Carrying a lower bound's operators from one geometry to the next: 6 electrons in 5 orbitals of nitrosyl chloride with its N–Cl bond stretched to 2.35 Å

Nitrosyl chloride (ClNO, SMILES O=NCl), with its N–Cl bond stretched from 1.79 to 2.35 Å. Bond lengths in Å: O–N 1.16. We keep 6 electrons in 5 localized RHF/cc-pVDZ orbitals, and freeze the other 26. Filled in the mean field: 1 = σ(N–Cl), 2 = π(O–N), 3 = p(Cl). Empty: 4 = π*(O–N), 5 = σ*(O–N–Cl).

Let a_p and b_p remove an up and a down electron from orbital p, and E_pq = a_p†a_q + b_p†b_q. Then H = Σ h_pq E_pq + ½ Σ (pq|rs) (E_pq E_rs − δ_qr E_ps) is defined by these rounded integrals, with h_pq = h_qp and (pq|rs) = (qp|rs) = (rs|pq). Any others are set to zero. That can drop small repulsion integrals. With that and the rounding, this H is only a model of the active space. Energies are in millihartree.
h11 = −2277, h22 = −2314, h33 = −2077, h44 = −1998, h55 = −2091, h15 = −13, h23 = −16, h24 = 79, h34 = 5
(11|11) = 454, (11|22) = 286, (11|33) = 397, (11|44) = 322, (11|55) = 393, (22|22) = 616, (22|33) = 187, (22|44) = 578, (22|55) = 443, (33|33) = 514, (33|44) = 204, (33|55) = 286, (44|44) = 617, (44|55) = 488, (55|55) = 498
(12|12) = 4, (13|13) = 22, (14|14) = 7, (15|15) = 131, (24|24) = 182, (25|25) = 12, (34|34) = 6, (35|35) = 9, (45|45) = 20
(11|15) = −32, (11|23) = 5, (11|24) = −54, (11|34) = 7, (22|15) = 124, (22|23) = −6, (22|24) = 67, (22|34) = −32, (33|15) = −105, (33|24) = −21, (33|34) = 30, (44|15) = 147, (44|23) = 2, (44|24) = −29, (44|34) = −34, (55|15) = 100, (55|23) = 4, (55|24) = −56, (55|34) = −16
(12|13) = 2, (12|14) = −5, (12|25) = 6, (12|45) = −6, (13|35) = −13, (13|45) = −3, (14|25) = −6, (14|35) = −2, (14|45) = 11, (15|23) = 3, (15|24) = −34, (15|34) = −22, (23|24) = −15, (25|45) = −7

E₀ is the lowest energy of this finite-basis H for 6 electrons with total spin 0. ⟨H⟩ is linear in the moments γ_pq = ⟨E_pq⟩ and Γ(pq|rs) = ⟨E_pq E_rs⟩ − δ_qr γ_ps, the spin-free one- and two-electron reduced density matrices (RDMs). As H is real, we can take the state to be real, with γ_pq = γ_qp and Γ(pq|rs) = Γ(rs|pq) = Γ(qp|sr). Minimizing ⟨H⟩ over all values of the moments that meet a chosen set of necessary conditions is a semidefinite program, and gives a lower bound (the variational 2-RDM method, or bootstrap).

Our operators are the excitations E_pq, the triplet excitations M_pq = √6 b_p†a_q, the singlet pairs S_pq = b_q a_p + b_p a_q, the triplet pairs T_pq = √6 a_q a_p, the hole pairs S† and T†, and c_p = √2 a_p and c†. The square roots only clear fractions. Averaging a state over all directions of its spin leaves γ and Γ unchanged, so we always do so, for trial states too. Then γ and Γ determine the averages of our operators' products. Normal ordering gives
⟨M_pq†M_rs⟩ = 3δ_pr γ_qs − Γ(qp|rs) − 2Γ(qs|rp)
⟨S_pq†S_rs⟩ = Γ(pr|qs) + Γ(ps|qr)
⟨T_pq†T_rs⟩ = Γ(pr|qs) − Γ(ps|qr)
For holes, add 2δ_pq w_rs + 2δ_rs w_pq − δ_ps w_rq − δ_rq w_ps to each Γ(pq|rs), where w = δ − γ.

The N-representability conditions that we impose are:
- Sum rules, two for the number of electrons and one for the total spin: Σ γ_pp = 6, Σ_r Γ(pq|rr) = 5γ_pq and Σ_r Γ(pr|rq) = −γ_pq.
- Box bounds: 0 ≤ γ_pp ≤ 2, 0 ≤ Γ(pp|qq) ≤ 4, and any other γ is within ±1 and Γ within ±2.
- ⟨A†A⟩ ≥ 0 for each single operator A above.
- The square O†O has ⟨O†O⟩ ≥ 0 for every real combination O of the operators in a chosen basis, so that their moment matrix ⟨A†B⟩ is positive semidefinite. It has a block for each type of operator, and the constant 1 counts as type E. Complete blocks give the P (S, T), Q (S†, T†) and G (E, M) conditions.

This H is small enough to diagonalize, so we do that first. To make a trial state, we take the main kets of the exact lowest state, and optimize and round their amplitudes. This trial state, which we don't normalize, gives an upper bound. In its kets, pq creates the singlet pair a_p†b_q† + a_q†b_p†, and pp creates a_p†b_p†.
ψ = 100|11 22 33⟩ − 23|22 33 55⟩ − 21|11 33 44⟩ + 7|15 22 33⟩ + 5|33 44 55⟩ − 3|11 24 33⟩ − 3|12 33 45⟩ + 3|15 22 34⟩ − 2|11 22 34⟩ − 2|22 34 55⟩ − |15 33 44⟩
Its energy is U ≈ −8397.674, and its correlation energy, counted from its first ket, is 74. The orbitals hold 1.88, 1.91, 2.00, 0.09 and 0.12 electrons. By the gap we mean U minus the lower bound, and by a gain or loss a rise or fall of the lower bound. We also solve with complete blocks beforehand, and use that bound and E₀ to judge our progress and decide when to stop.

We start from the 75 operators that come nearest to annihilating ψ, and add 8 by a quick search that, after each solve, takes the candidate with the highest estimated gain per operator. That gives this basis:
Block E: all but the constant, E11, E22, E33, E52 and E53
Block M: all but M41, M42, M43, M52 and M53
Block S: all but S11, S12, S13 and S23
Block S†: all but S44† and S45†
Block T: all but T12, T13 and T23
Block T†: all but T14†, T25† and T45†
Block c: c4, c5
Block c†: c1†, c2†, c3†
The bound is then −8435.2.

At each step we look for single operators or small groups that would rule out the current minimizer, and shortlist them, mainly by cheap estimates that use ψ. We try each candidate by solving again, and keep the one that raises the bound most per operator. Those that we show or work through are picked afterwards: the winner, and a sample that favours large gains and violations. Choices are made before rounding, and ties or very near ties are broken arbitrarily. Gains, losses and computed bounds follow from the rounded gaps, so a very small gain or loss shows as zero. Moments, matrix entries, weights and other diagnostics are each rounded from unrounded values, so they can disagree in the last digits, or show as zero when small. Numbers are computed in floating point unless they are called proved. Proved bounds are rounded outwards, and the windows between them come from the printed numbers, as do percentages. By the minimizer we mean the optimal moments, taken near their analytic centre if they aren't unique.

The dual solution is a certificate: it writes ⟨H⟩ as the bound plus nonnegative terms, such as weighted squares. A term's slack is its value in ψ, so the slacks add up to the gap and show where the bound, or ψ, falls short. In a tight certificate, an operator's square can therefore have a large weight only if the operator nearly annihilates ψ. A certificate's split into squares isn't unique, so squares that we quote in different places can come from different splits.

Step 1. The gap is 37.5. We try 20 candidates.
Terms with most slack, taking at most one from each block: the square of E24 − 0.96 E15 − 0.36 E51 + 0.35 E42 + … with weight 67 has 10; the square of S22† + 0.9 S24† + 0.27 S15† − 0.14 S23† + … with weight 44 has 6.
As a check, we then solve for each operator not yet in block E, with these gains: the constant → 9.8; E11 → 9.7; E22 → 6.4; E33 → 12.3; E52 → 0.1; E53 → 0.6.
And for each not yet in block M: M41 → 0.6; M42 → 7.0; M43 → 0.3; M52 → 0.1; M53 → 0.0.
And for each not yet in block S: S11 → 0.8; S12 → 0.1; S13 → 0.0; S23 → 0.2.
And for each not yet in block S†: S44† → 13.5; S45† → 3.8.
And for each not yet in block T†: T14† → 1.9; T25† → 0.6; T45† → 1.8.
The best of these is also the best of our candidates. We keep S44†, which puts a singlet pair into π*(O–N). To see why S22† and S44† go together, note that S22†|11 33 44⟩ = S44†|11 22 33⟩. These kets have amplitudes −21 and 100 in ψ, so they cancel in S22† + 0.21 S44†. Its square averages to 0.0002 in ψ, against 0.17 for S22† alone. The new certificate has S44† in the square of S22† + 0.26 S44† − 0.11 S23† − 0.06 S34† + …, with weight 107, and its cross terms with S44† supply 110 of the coefficient 182 of Γ(24|24) in ⟨H⟩.

If a square averages to −v at the minimizer, forcing it up to zero should raise the bound by about kv²/2, where k is its stiffness. A new operator often gains more than that, since it allows other squares too. One extra solve gives the stiffness of every square: 1/k = gᵀ(∇²Φ)⁻¹g, where g is the gradient of that average with respect to the independent moments, and Φ = −μ Σ log det is the interior-point solver's barrier, summed over the blocks and scalar inequalities, at the central path's point with μ = gap/200.

Step 2. The gap is 24.03. We try 19 candidates, and show 7.
add | lowest eigenvector of the enlarged matrix | eigenvalue −v | eigenvector's square in ψ | k | kv²/2 | gain
E11 | 0.8 E15 + 0.3 E51 − 0.3 E34 − 0.2 E11 + … | −0.19 | 0.15 | 140 | 2.5 | 9.68
E33 | 0.7 E15 − 0.3 E24 + 0.3 E51 − 0.3 E33 + … | −0.27 | 0.21 | 110 | 4.0 | 13.39
E52 | 0.8 E14 − 0.4 E13 − 0.3 E25 − 0.06 E52 + … | −0.0054 | 0.030 | 1600 | 0.02 | 0.10
M42 | 0.6 M24 − 0.6 M15 + 0.3 M51 − 0.2 M42 + … | −0.14 | 0.10 | 81 | 0.79 | 1.16
M52 | 0.7 M14 − 0.4 M25 + 0.3 M21 + 0.1 M52 + … | −0.023 | 0.11 | 290 | 0.08 | 0.08
S45† | 0.7 S12† + 0.5 S25† − 0.4 S14† − 0.3 S45† + … | −0.15 | 0.11 | 300 | 3.4 | 3.70
T45† | 0.9 T13† + 0.3 T35† + 0.1 T45† + 0.08 T12† | −0.048 | 0.050 | 580 | 0.67 | 1.20
We keep E33, which counts the electrons in p(Cl).

In tables, O combines the new operators, and perhaps some already in the basis, so that its square has a negative average at the minimizer.

Steps 3 to 5, showing only what we keep:
step | gap | add | O | ⟨O†O⟩ | in ψ | gain
3 | 10.64 | E22 | E15 − 0.7 E33 + 0.6 E22 + 0.5 E44 + 0.3 E51 − 0.2 E43 | −0.16 | 0.074 | 4.53
4 | 6.11 | M42 | M24 − 0.9 M15 − 0.3 M42 + 0.3 M51 | −0.38 | 0.060 | 1.51
5 | 4.60 | T45† | T13† + 0.05 T45† | −0.0075 | 0.0051 | 0.59

With 5 operators added, the gap is 4.01. We stop here, and accept this gap against the 2.224 that complete blocks would leave. We try removing each operator in turn, and drop 31 that add little. We keep these, with a gap of 4.33:
Block E: all but the constant, E11, E12, E52 and E53
Block M: M11, M14, M15, M24, M32, M33, M34, M35, M42, M44, M45, M51, M55
Block S: S15, S22, S24, S44, S55
Block S†: all but S45†
Block T†: T12†, T13†, T35†, T45†

The sum-of-squares certificate for the conditions that we chose, rounded to rational numbers and verified in exact arithmetic, proves E₀ ≥ −8402.01. These are some of its main squares:
weight | operator | slack
172 | E24 + 0.22 E42 − 0.19 E15 − 0.11 E44 + … | 0.57
116 | E15 + 0.51 E44 − 0.48 E33 + 0.4 E22 + … | 0.61
63 | S11† − 0.82 S15† + 0.18 S55† + 0.05 S22† + … | 0.14
29 | M24 − 0.23 M44 − 0.22 M42 − 0.09 M15 + … | 0.17
Note that E24|11 33 44⟩ = E42|11 22 33⟩. These kets have amplitudes −21 and 100 in ψ, so they cancel in E24 + 0.21 E42. Its square averages to 0.0053 in ψ, against 0.088 for E24 alone.
The sum E22 + E44 counts the electrons in π(O–N) and π*(O–N) together, and that number fluctuates much less than its parts: its variance is 0.0046 in ψ, against 0.17 for E44 alone.
Note that S11†|22 33 55⟩ = S55†|11 22 33⟩. These kets have amplitudes −23 and 100 in ψ, so they cancel in S11† + 0.23 S55†. Its square averages to 0.0047 in ψ, against 0.20 for S11† alone.

With the trial state, we have proved −8402.01 ≤ E₀ ≤ −8397.67, a window of 4.34, or 5.9% of ψ's correlation energy. Our earlier diagonalization gave E₀ ≈ −8398.16, so the lower bound is off by 3.85 and the upper by 0.49.

The next geometry: 6 electrons in 5 orbitals of nitrosyl chloride with its N–Cl bond stretched to 2.80 Å. We number each geometry's orbitals to match the last as well as we can, by their names, integrals and mean-field density, and carry each operator over by those numbers. H now has these integrals:
h11 = −2054, h22 = −2229, h33 = −1985, h44 = −1881, h55 = −1979, h15 = 16, h23 = −4, h24 = 30, h34 = −2
(11|11) = 416, (11|22) = 244, (11|33) = 393, (11|44) = 271, (11|55) = 330, (22|22) = 624, (22|33) = 161, (22|44) = 578, (22|55) = 456, (33|33) = 516, (33|44) = 173, (33|55) = 243, (44|44) = 623, (44|55) = 497, (55|55) = 493
(12|12) = 3, (13|13) = 22, (14|14) = 5, (15|15) = 121, (24|24) = 181, (25|25) = 13, (34|34) = 2, (35|35) = 7, (45|45) = 21
(11|15) = −57, (11|24) = −37, (11|34) = 7, (22|15) = 130, (22|23) = −4, (22|24) = 73, (22|34) = −19, (33|15) = −112, (33|24) = −15, (33|34) = 19, (44|15) = 150, (44|24) = −34, (44|34) = −21, (55|15) = 108, (55|23) = 2, (55|24) = −43, (55|34) = −11
(12|14) = −3, (12|25) = 6, (12|45) = −5, (13|35) = −12, (13|45) = −2, (14|25) = −4, (14|45) = 10, (15|24) = −25, (15|34) = −13, (23|24) = −8, (25|45) = −5

As before, we first diagonalize H, solve with complete blocks, and make a trial state:
ψ = 100|11 22 33⟩ − 35|22 33 55⟩ − 21|11 33 44⟩ + 19|15 22 33⟩ + 7|33 44 55⟩ − 3|11 22 34⟩ − 3|11 24 33⟩ + 3|15 22 34⟩ − 3|15 33 44⟩ − 2|12 33 45⟩ − 2|22 34 55⟩ + |24 33 55⟩
Its energy is U ≈ −7920.383, and its correlation energy, counted from its first ket, is 82. The orbitals hold 1.73, 1.92, 2.00, 0.09 and 0.27 electrons, each rounded separately.

With the same 57 operators, the bound is −7924.85 and the gap is 4.47. This is what removing some of them would lose, for the last H and for this one:
operator | loss before | loss now
E14 | 0.05 | 0.44
E23 | 0.45 | 0.32
E24 | 21.30 | 21.85
E33 | 18.34 | 24.54
E51 | 27.0 | 28.6
M45 | 0.05 | 0.06
S15† | 12.94 | 58.2
S33† | 19.93 | 19.01
S34† | 0.34 | 0.22
T45† | 0.69 | 0.71

Step 1. The gap is 4.47. We try 29 candidates, and show 10.
Slack in each block or other part of the certificate, leaving out any that rounds to zero: single operators 0.13, E 2.50, M 0.58, S 0.09, S† 1.04, T† 0.13.
Terms with most slack: the square of E24 − 0.59 E15 − 0.44 E44 + 0.43 E33 + … with weight 94 has 0.9; the square of S12† − 0.63 S25† − 0.6 S13† + 0.12 S35† + … with weight 9.1 has 0.42.
(a) The minimizer has Γ(11|33) = 3.35 (3.46 in ψ) and Γ(11|34) = −0.19 (−0.08 in ψ; coefficient 14 in ⟨H⟩, counting every term with this moment). For A = T13† and B = T14†,
⟨A†A⟩ = 6 − 3γ11 − 3γ33 + Γ(11|33) − Γ(13|31) = 0.009
⟨A†B⟩ = −3γ34 + Γ(11|34) − Γ(13|41) = −0.22, ⟨B†B⟩ = 6 − 3γ11 − 3γ44 + Γ(11|44) − Γ(14|41) = 0.81
So O = A + 0.3B has ⟨O†O⟩ = −0.050, against 0.039 in ψ.
Adding T14† would give the enlarged matrix the lowest eigenvalue −0.063, whose eigenvector's square has stiffness 660, which suggests a gain of 1.3. It gains 1.19.
(b) The minimizer has Γ(15|44) = −0.05 (0.01 in ψ; coefficient 300 in ⟨H⟩) and Γ(11|44) = 0.176 (0.153 in ψ). For A = M14 and B = M54,
⟨A†A⟩ = 3γ44 − 2Γ(11|44) − Γ(14|41) = 0.026
⟨A†B⟩ = −Γ(14|45) − 2Γ(15|44) = 0.099, ⟨B†B⟩ = 3γ44 − 2Γ(44|55) − Γ(45|54) = 0.20
So O = A − 0.5B has ⟨O†O⟩ = −0.023, against 0.10 in ψ.
Adding M54 would give eigenvalue −0.028 and stiffness 60, so we expect 0.02. It gains 0.05.
(c) The minimizer has Γ(45|54) = −0.06 (−0.01 in ψ; coefficient 21 in ⟨H⟩) and Γ(15|44) = −0.05 (0.01 in ψ; coefficient 300 in ⟨H⟩). For A = S45, B = S14 and C = S12,
⟨A†A⟩ = Γ(44|55) + Γ(45|54) = 0.019
⟨A†B⟩ = Γ(14|45) + Γ(15|44) = −0.046, ⟨B†B⟩ = Γ(11|44) + Γ(14|41) = 0.10
⟨A†C⟩ = Γ(14|25) + Γ(15|24) = 0.19, ⟨B†C⟩ = Γ(11|24) + Γ(12|41) = −0.05, ⟨C†C⟩ = Γ(11|22) + Γ(12|21) = 1.64
So O = A + 0.3B − 0.1C has ⟨O†O⟩ = −0.018, against 0.027 in ψ.
Adding S12, S14 and S45 would give eigenvalue −0.016 and stiffness 370, so we expect 0.05. They gain 0.08, though none of them helps alone.
Gains from other candidates: the constant → 1.00; E11 → 1.00; M13 → 0.01; M25, M52 and M54 → 0.12; S11 → 0.07; S12 and S45 → 0.00; S45† → 0.20.
We keep T14†, which puts a triplet pair into σ(N–Cl) and π*(O–N). Note that T13†|22 34 55⟩ = −T14†|22 33 55⟩. These kets have amplitudes −2 and −35 in ψ, so they cancel in T13† + 0.057 T14†. Its square averages to 0.0018 in ψ, against 0.0062 for T13† alone. The new certificate has T14† in the square of T13† + 0.11 T14† − 0.1 T35† + 0.03 T45† + …, with weight 50, and its cross terms with T14† supply 11 of the coefficient 14 of Γ(11|34) in ⟨H⟩.

With 1 operator added, the gap is 3.28. We stop here, and accept this gap against the 2.013 that complete blocks would leave. We try removing each operator in turn, and drop 10 that add little. We keep these, with a gap of 3.49:
Block E: all but the constant, E11, E12, E13, E14, E32, E35, E41, E52 and E53
Block M: M11, M15, M24, M32, M33, M34, M42, M44, M51, M55
Block S: S15, S22, S44, S55
Block S†: all but S23† and S45†
Block T†: T12†, T13†, T14†, T35†, T45†

The sum-of-squares certificate for the conditions that we chose, rounded to rational numbers and verified in exact arithmetic, proves E₀ ≥ −7923.88. These are some of its main squares:
weight | operator | slack
144 | E24 + 0.21 E42 − 0.14 E15 − 0.13 E44 + … | 0.66
93 | S11† − 0.85 S15† + 0.18 S55† + … | 0.16
57 | E15 − 0.71 E33 + 0.66 E44 + 0.5 E22 + … | 0.38
47 | M24 + 0.25 M11 + 0.24 M55 + 0.21 M33 + … | 0.43
Note that E24|11 33 44⟩ = E42|11 22 33⟩. These kets have amplitudes −21 and 100 in ψ, so they cancel in E24 + 0.21 E42. Its square averages to 0.0045 in ψ, against 0.085 for E24 alone.

With the trial state, we have proved −7923.88 ≤ E₀ ≤ −7920.38, a window of 3.50, or 4.3% of ψ's correlation energy. Our earlier diagonalization gave E₀ ≈ −7920.59, so the lower bound is off by 3.29 and the upper by 0.21.

Here is a summary, with the gap that each H has if we give it the final basis, or complete blocks:
N–Cl in Å | gap at first | added | dropped | kept | gap then | with the final basis | with complete blocks
2.35 | 37.5 | 5 | 31 | 57 | 4.33 | 13.23 | 2.224
2.8 | 4.47 | 1 | 10 | 48 | 3.49 | 3.49 | 2.013